C₈⁴⁷⁺ as a cube: a lower bound from the local energy of a combination of Slater functions

An electron moves around these fixed nuclei, with positions (x, y, z) in bohr:
  1: charge 6 at (0.35, 0.35, 0.35)
  2: charge 6 at (−0.35, 0.35, 0.35)
  3: charge 6 at (−0.35, −0.35, 0.35)
  4: charge 6 at (0.35, −0.35, 0.35)
  5: charge 6 at (0.35, 0.35, −0.35)
  6: charge 6 at (−0.35, 0.35, −0.35)
  7: charge 6 at (−0.35, −0.35, −0.35)
  8: charge 6 at (0.35, −0.35, −0.35)
E is the ground-state energy. In atomic units, without the constant repulsion between the nuclei, H = −∇²/2 + V, where V is the sum over the nuclei of −(charge)/(distance from the nucleus). Write Δ for ∇².
A variational calculation with many Gaussians gives E ≈ −74.39 (computed). The task is to prove a lower bound without a basis set.

Terms that are alike share a coefficient, and are written as sums:
  Σ is over all the nuclei
  Σ_K is over the pairs (1, 2), (1, 4), (1, 5), (2, 3), (2, 6), (3, 4), (3, 7), (4, 8), (5, 6), (5, 8), (6, 7) and (7, 8), 0.70 apart
  Σ_L is over the pairs (1, 3), (1, 6), (1, 8), (2, 4), (2, 5), (2, 7), (3, 6), (3, 8), (4, 5), (4, 7), (5, 7) and (6, 8), 0.99 apart
  Σ_M is over the pairs (1, 7), (2, 8), (3, 5) and (4, 6), 1.2 apart
  Σ_T is over the triples (1, 2, 3), (1, 2, 6), (1, 4, 3), (1, 4, 8), (1, 5, 6), (1, 5, 8), (2, 1, 4), (2, 1, 5), (2, 3, 4), (2, 3, 7), (2, 6, 5), (2, 6, 7), (3, 2, 6), (3, 4, 8), (3, 7, 6), (3, 7, 8), (4, 1, 5), (4, 3, 7), (4, 8, 5), (4, 8, 7), (5, 6, 7), (5, 8, 7), (6, 5, 8) and (6, 7, 8)
Inside a sum, a, b and d are the electron's distances from the first, second and third nucleus. So |∇a| = 1 and Δa = 2/a, and c = ∇a·∇b is the cosine of the angle between the directions to the two nuclei. Also r² = x² + y² + z².

For a positive function P, which may have cusps but no kink across a surface, the local energy of φ = P is
  W = Hφ/φ = V − ΔP/(2P).
For any state ψ, integration by parts gives ⟨ψ|H − W|ψ⟩ = ∫|∇ψ − ψ∇φ/φ|²/2 ≥ 0, so E ≥ inf W (Barta's inequality). If P is a linear combination of fixed functions, W ≥ a given bound is one linear constraint on the coefficients for each point, so the best bound comes from linear programs, and needs no integrals. Only a few constraints are active. Adding a multiple of f to P changes W at the rate ((V − W)f − Δf/2)/P. The sum of these rates, weighted by the active constraints' Lagrange multipliers, is the rate at which the best bound starts to change, so it gives the coefficient's sign. The exception is an f that outgrows P far away, as a negative coefficient would then make P negative. Limits are for ε → 0⁺. Where W diverges, the constraint is that its leading coefficient is not negative, and the rates are those of that coefficient. The rates use the printed coefficients. Multipliers and optimized values are only computed. The multipliers add up to 1, apart from those where W diverges, and negligible ones are left out. “Proved” means that P > 0 and W ≥ the bound were verified for all configurations by interval arithmetic on boxes, with 1/r as a coordinate far away, and with each pole bounded through its coefficient. Proved bounds are rounded down, and the gaps and their percentages come from the bounds and E as printed.

Far away, W tends to −k²/2 if P falls off as exp(−kr), so the bound can only approach E if k ≤ √(−2E) ≈ 12.2. Start with equal orbitals on all the nuclei, P = Σ(exp(−10a)). At a nucleus, W has a pole with coefficient 10/P minus the charge. For one nucleus of each kind:
  nucleus 1: P ≈ 1.003, coefficient 3.970
No pole is negative, and E ≥ −113 is proved, which leaves a gap of 39 to the computed E. W is lowest at (0, 0, 0), 0.61 from nuclei 1, 2, 3, 4, 5, 6, 7 and 8, which is constraint (1).

Each new term comes from a scan of simple ones, with exponents and constants sized from the variational calculation. Every candidate in turn is added, with all the coefficients roughly optimized, and is set aside if that fails or makes them very large. One of the rest is picked by how close its bound comes to the computed E, with a penalty for a long formula. The other candidates shown are sampled afterwards, favouring those that gain, but leaving out any that beat it or nearly tie. Pairs of the candidates shown are tried too, though some may be skipped. A pair is kept only if it looks clearly better than those tried that include the term picked and have no tiny coefficient. These tries are reported only when they are adopted.

Round 1. About 70 candidates are tried for a term βf, including these:
  f = Σ_M((a − b) exp(−10a) + (b − a) exp(−10b)), Δf = Σ_M((2/a − 2/b − 40 + 20b/a + 100a − 100b + 20c) exp(−10a) + (−2/a + 2/b − 40 + 20a/b − 100a + 100b + 20c) exp(−10b)).
  f = Σ(a³ exp(−10a)), Δf = Σ((12a − 80a² + 100a³) exp(−10a)). It outgrows P far away, so β ≥ 0.
  f = Σ_L((a + b) exp(−5a − 5b)), Δf = Σ_L((2/a + 2/b − 40 − 10a/b − 10b/a + 50a + 50b − 20c + 50ac + 50bc) exp(−5a − 5b)). It outgrows P far away, so β ≥ 0.
  f = Σ_M(exp(−5a − 5b)), Δf = Σ_M((−10/a − 10/b + 50 + 50c) exp(−5a − 5b)).
  f = Σ_T(abd exp(−3.4a − 3.4b − 3.4d)).
With all the coefficients optimized again:
  f | rate at (1) | best β | bound
  Σ_M((a − b) exp(−10a) + (b − a) exp(−10b)) | 20 | 0.68 | −99.1
  Σ(a³ exp(−10a)) | 7.4 | 23 | −88.9
  Σ_L((a + b) exp(−5a − 5b)) | 66 | 24 | −78.1
  Σ_M(exp(−5a − 5b)) | 25 | 180 | −83.3
  Σ_T(abd exp(−3.4a − 3.4b − 3.4d)) | 24 | 16 | −87.3
Keep Σ_L((a + b) exp(−5a − 5b)), so that P = Σ(exp(−10a)) + β Σ_L((a + b) exp(−5a − 5b)).
With β = 20, E ≥ −78.2 is proved, which leaves a gap of 3.8.
At the optimum, the active constraint is:
  (1) (0.268, 0.267, 0.268), 0.14 from nucleus 1: multiplier 1

Round 2. About 70 candidates are tried for a term γf, including these:
  f = Σ_K(exp(−10a − 5b) + exp(−5a − 10b)), Δf = Σ_K((−20/a − 10/b + 125 + 100c) exp(−10a − 5b) + (−10/a − 20/b + 125 + 100c) exp(−5a − 10b)).
  f = Σ_L((a² − b²) exp(−15a) + (b² − a²) exp(−15b)), Δf = Σ_L((−90a + 30b²/a + 225a² − 225b² + 60bc) exp(−15a) + (30a²/b − 90b − 225a² + 60ac + 225b²) exp(−15b)).
  f = Σ_K(ab exp(−5a − 5b)), Δf = Σ_K((2a/b + 2b/a − 10a(2 + c) − 10b(2 + c) + 2c + 50ab(1 + c)) exp(−5a − 5b)). It outgrows P far away, so γ ≥ 0.
  f = Σ_L(ab exp(−7.5a − 7.5b)), Δf = Σ_L((2a/b + 2b/a − 15a(2 + c) − 15b(2 + c) + 2c + 112.5ab(1 + c)) exp(−7.5a − 7.5b)).
  f = Σ_K(exp(−5a − 5b)), Δf = Σ_K((−10/a − 10/b + 50 + 50c) exp(−5a − 5b)).
With all the coefficients optimized again:
  f | rate at (1) | best γ | bound
  Σ_K(exp(−10a − 5b) + exp(−5a − 10b)) | 0.63 | 1.1 | −77.6
  Σ_L((a² − b²) exp(−15a) + (b² − a²) exp(−15b)) | 19 | 0.067 | −77.3
  Σ_K(ab exp(−5a − 5b)) | −0.16 | no gain (meaning under about 1% of what is left to gain)
  Σ_L(ab exp(−7.5a − 7.5b)) | −0.0038 | −770 | −77.1
  Σ_K(exp(−5a − 5b)) | 0.57 | 0.91 | −77.8
Keep Σ_L(ab exp(−7.5a − 7.5b)), so that P = Σ(exp(−10a)) + β Σ_L((a + b) exp(−5a − 5b)) + γ Σ_L(ab exp(−7.5a − 7.5b)).
With γ = −800 and β = 33, E ≥ −77.2 is proved, which leaves a gap of 2.8.
At the optimum, the active constraints are:
  (1) (0.44, 0.25, 0.44), 0.16 from nucleus 1: multiplier 0.58
  (2) (0.22, 0.22, 0.22), 0.23 from nucleus 1: multiplier 0.42

Round 3. So far k = 10. Try other values in P = Σ(exp(−ka)) + β Σ_L((a + b) exp(−0.5ka − 0.5kb)) + γ Σ_L(ab exp(−7.5a − 7.5b)), optimizing the coefficients for each:
  k = 8.7: −78.48
  k = 9.7: −77.09
  k = 10: −77.13
  k = 11: set aside (meaning that the optimization failed, or made a coefficient far larger)
  k = 12: set aside
Keep k = 9.7, so that P = Σ(exp(−9.7a)) + β Σ_L((a + b) exp(−4.85a − 4.85b)) + γ Σ_L(ab exp(−7.5a − 7.5b)).
With γ = −900 and β = 33, E ≥ −77.2 is proved, which leaves a gap of 2.8.
At the optimum, the active constraints are:
  (1) (0.23, 0.23, 0.23), 0.21 from nucleus 1: multiplier 0.7
  (2) (0.43, 0.28, 0.43), 0.13 from nucleus 1: multiplier 0.3

Round 4. About 70 candidates are tried for a term δf, including these:
  f = Σ(a exp(−9.7a)), Δf = Σ((2/a − 38.8 + 94.09a) exp(−9.7a)).
  f = Σ_T(exp(−3.3a − 3.3b − 3.3d)).
  f = Σ_T((a + b + d) exp(−3.3a − 3.3b − 3.3d)).
  f = exp(−15√(0.3 + r²)), Δf = (225r²/(0.3 + r²) + 15r²/((0.3 + r²)√(0.3 + r²)) − 45/√(0.3 + r²)) exp(−15√(0.3 + r²)).
  f = Σ_M((a + b)² exp(−4.85a − 4.85b)), Δf = Σ_M((4(a + b)/a − 9.7(a + b)²/a + 4(a + b)/b − 9.7(a + b)²/b + 4(1 + c) − 38.8(1 + c)(a + b) + 47.045(1 + c)(a + b)²) exp(−4.85a − 4.85b)). It outgrows P far away, so δ ≥ 0.
  f = Σ_K((a − b)² exp(−4.85a − 4.85b)), Δf = Σ_K((4(a − b)/a − 9.7(a − b)²/a − 4(a − b)/b − 9.7(a − b)²/b + 4(1 − c) + 47.045(1 + c)(a − b)²) exp(−4.85a − 4.85b)).
With all the coefficients optimized again:
  f | rates at (1), (2) | weighted sum | best δ | bound
  Σ(a exp(−9.7a)) | 0.23, 1.3 | 0.55 | 1.6 | −76.63
  Σ_T(exp(−3.3a − 3.3b − 3.3d)) | 0.30, −0.36 | 0.10 | 2.5 | −76.86
  Σ_T((a + b + d) exp(−3.3a − 3.3b − 3.3d)) | 0.225, −0.482 | 0.013 | no gain
  exp(−15√(0.3 + r²)) | −0.00077, −0.00019 | −0.00060 | −150 | −77.00
  Σ_M((a + b)² exp(−4.85a − 4.85b)) | 0.0049, −0.055 | −0.013 | no gain
  Σ_K((a − b)² exp(−4.85a − 4.85b)) | 0.037, 0.29 | 0.11 | 9.7 | −76.46
Keep Σ_K((a − b)² exp(−4.85a − 4.85b)), so that P = Σ(exp(−9.7a)) + β Σ_L((a + b) exp(−4.85a − 4.85b)) + γ Σ_L(ab exp(−7.5a − 7.5b)) + δ Σ_K((a − b)² exp(−4.85a − 4.85b)).
With δ = 10, γ = −500 and β = 38, E ≥ −76.5 is proved, which leaves a gap of 2.1.

So far, P = Σ(exp(−9.7a)) + 38 Σ_L((a + b) exp(−4.85a − 4.85b)) − 500 Σ_L(ab exp(−7.5a − 7.5b)) + 10 Σ_K((a − b)² exp(−4.85a − 4.85b))
gives E ≥ −76.5. The gap is 2.8% of the binding energy, −E.

The search went further. Those steps are left out, as each gained little or was not proved, but they did lead to a better bound. The best one proved is E ≥ −76.3, which leaves a gap of 1.9, and comes from
  P = Σ(exp(−9.7a)) + 47 Σ_L((a + b) exp(−4.85a − 4.85b)) − 700 Σ_L(ab exp(−7.5a − 7.5b)) + 10 Σ_K((a − b)² exp(−4.85a − 4.85b)) + 1.8 Σ(a exp(−15a)).